The occupation of π₈ in 1,4-dinitrobenzene from density matrices under an energy cap

1,4-Dinitrobenzene, C₆H₄N₂O₄, has the SMILES O=[N+]([O-])c1ccc([N+](=O)[O-])cc1, whose order numbers its heavy atoms. It is held planar, with these (y, z) in Å and their images under y → −y and z → −z: O1 (1.09, 3.41), N2 (0, 2.84), C4 (0, 1.37), C5 (1.22, 0.70). Hydrogens lie on the outer bisectors, with C–H = 1.09 Å. Ĥ is the Coulomb Hamiltonian of 8 of its 14 valence π electrons (78 electrons in all are frozen) in 8 orbitals: π₄² π₅² π₆² π₇² of Hartree–Fock (RHF) in 6-31G, and the lowest 4 of the 5 virtual π combinations closest to the STO-3G space. Its rounded integrals define a finite-basis problem, not the continuum one. Energies are in mEh, with totals counted from E(RHF) = −637.317 Eh. The Fock levels are π₄ −467, π₅ −467, π₆ −428 (32% each on C4 and C7), π₇ −404, π₈ 33 (12% each on N2 and N8), π₉ 94 (21% each on N2 and N8), π₁₀ 158 and π₁₁ 202 (22% each on C4 and C7). Percentages are uncertified weights of orbitals on atoms and, below, of vectors in excitations i → a of the RHF determinant (only the largest are listed).

ψ is the lowest of 468 ¹Ag states (in D₂h), and A is the occupation of π₈, the number of electrons in that orbital. Operators are projected on these states. Enclose ⟨A⟩ in ψ by semidefinite programs over the 316 elements of the one- and two-electron density matrices, given the electron number N, the spin S and an upper bound U on the energy. Bounds are rounded outwards. Widths are taken from the printed bounds; other table entries, intermediate steps and diagnostics use unrounded values.

The one-electron matrix of A has the rounded eigenvalues 0 (×7), 1. Filling the unrounded ones from either end with 4 pairs gives A₋ = 0 ≤ A ≤ A₊ = 2. Every state has ⟨O†O⟩ ≥ 0 for O ~ aa (D), a†a† (Q) and a†a (G), and ⟨O†O + OO†⟩ ≥ 0 for aaa (T1) and a†aa (T2). For O ~ a†a that keep its spin and spatial symmetry, the eigenstate ψ also obeys 4 Brillouin equations ⟨[Ĥ, O]⟩ = 0 (B) and, being the lowest, stability, ⟨[O†, [Ĥ, O]]⟩ ≥ 0 (St). So ⟨A⟩ lies between the extremes of A over all density matrices that pass these tests and have ⟨Ĥ⟩ ≤ U; no gap is needed. With U = −112.07, from full CI, verified dual solutions give these intervals, whose widths are in units of 0.115, the distance from RHF's 0 to the uncertified true 0.115:
conditions | largest block | seconds | energy ≥ | ⟨A⟩ | width
D and occupations ≤ 2 | 12 | 0.17 | −1980 | [A₋, A₊] | 17
DQ | 12 | 0.22 | −767 | [A₋, 1.92] | 17
DQG | 16 | 0.46 | −116.5 | [0.06, 0.21] | 1.3
DQG + B | 16 | 0.39 | −116.5 | [0.06, 0.21] | 1.3
DQG + T1 + T2 | 128 | 9.3 | −112.22 | [0.104, 0.128] | 0.21
DQG + T1 + T2 + B | 128 | 9.1 | −112.22 | [0.104, 0.128] | 0.21

B removes under 3% of the DQG width. It cannot raise the energy bound, since the relaxed set is closed under orbital rotations. T1 and T2 take the distance from that bound to U from 4.43 to 0.15, for which a square-root law predicts a width of 0.15×√(0.15/4.43) ≈ 0.028; it is 0.024. Keeping occupations between 0 and 2, DQG + B gives [0.04, 0.32] without D, [0.05, 0.26] without Q and [A₋, 1.91] without G.

On states of this N and S, with the squares O†O sorted by O's spin, the DQG certificates read, with rounded multipliers, A − 0.06 ⪰ 0.00541(U − Ĥ) + squares, whose mean in ψ includes 48% from singlet G, 24% from triplet G and 12% from singlet D; and 0.21 − A ⪰ 0.0105(U − Ĥ) + squares, whose mean in ψ includes 47% from singlet G, 18% from singlet Q and 17% from triplet G. DQG's extreme one-electron density matrices (uncertified) differ most in:
element | of A | at the minimum | in ψ | at the maximum
π₈ | 1 | 0.064 | 0.115 | 0.203
π₄ | 0 | 1.919 | 1.891 | 1.850
π₅ | 0 | 1.918 | 1.890 | 1.851
π₆ | 0 | 1.955 | 1.949 | 1.921
The minimum has |⟨[Ĥ, O]⟩| = 4.7 for the rotation of π₈ into π₁₁, and a violated doublet T2 condition, led by a†(π₆) a(π₆) a(π₄). The maximum has |⟨[Ĥ, O]⟩| = 4.8 for the rotation of π₈ into π₁₁, and a violated doublet T2 condition, led by a†(π₆) a(π₆) a(π₈).

Looser caps give these intervals, beside the extremes over genuine states under the same cap:
cap U | all ¹Ag states (uncertified) | DQG | DQG + B | DQG + B + St
none | – | [A₋, A₊] | [A₋, A₊] | [A₋, A₊]
0 (RHF) | [0.00, 0.68] | [A₋, 0.83] | [A₋, 0.82] | [A₋, 0.82]
−101.1 (CISD) | [0.04, 0.23] | [0.03, 0.30] | [0.03, 0.30] | [0.03, 0.30]
−112.07 (full CI) | [0.1128, 0.1180] | [0.06, 0.21] | [0.06, 0.21] | [0.06, 0.21]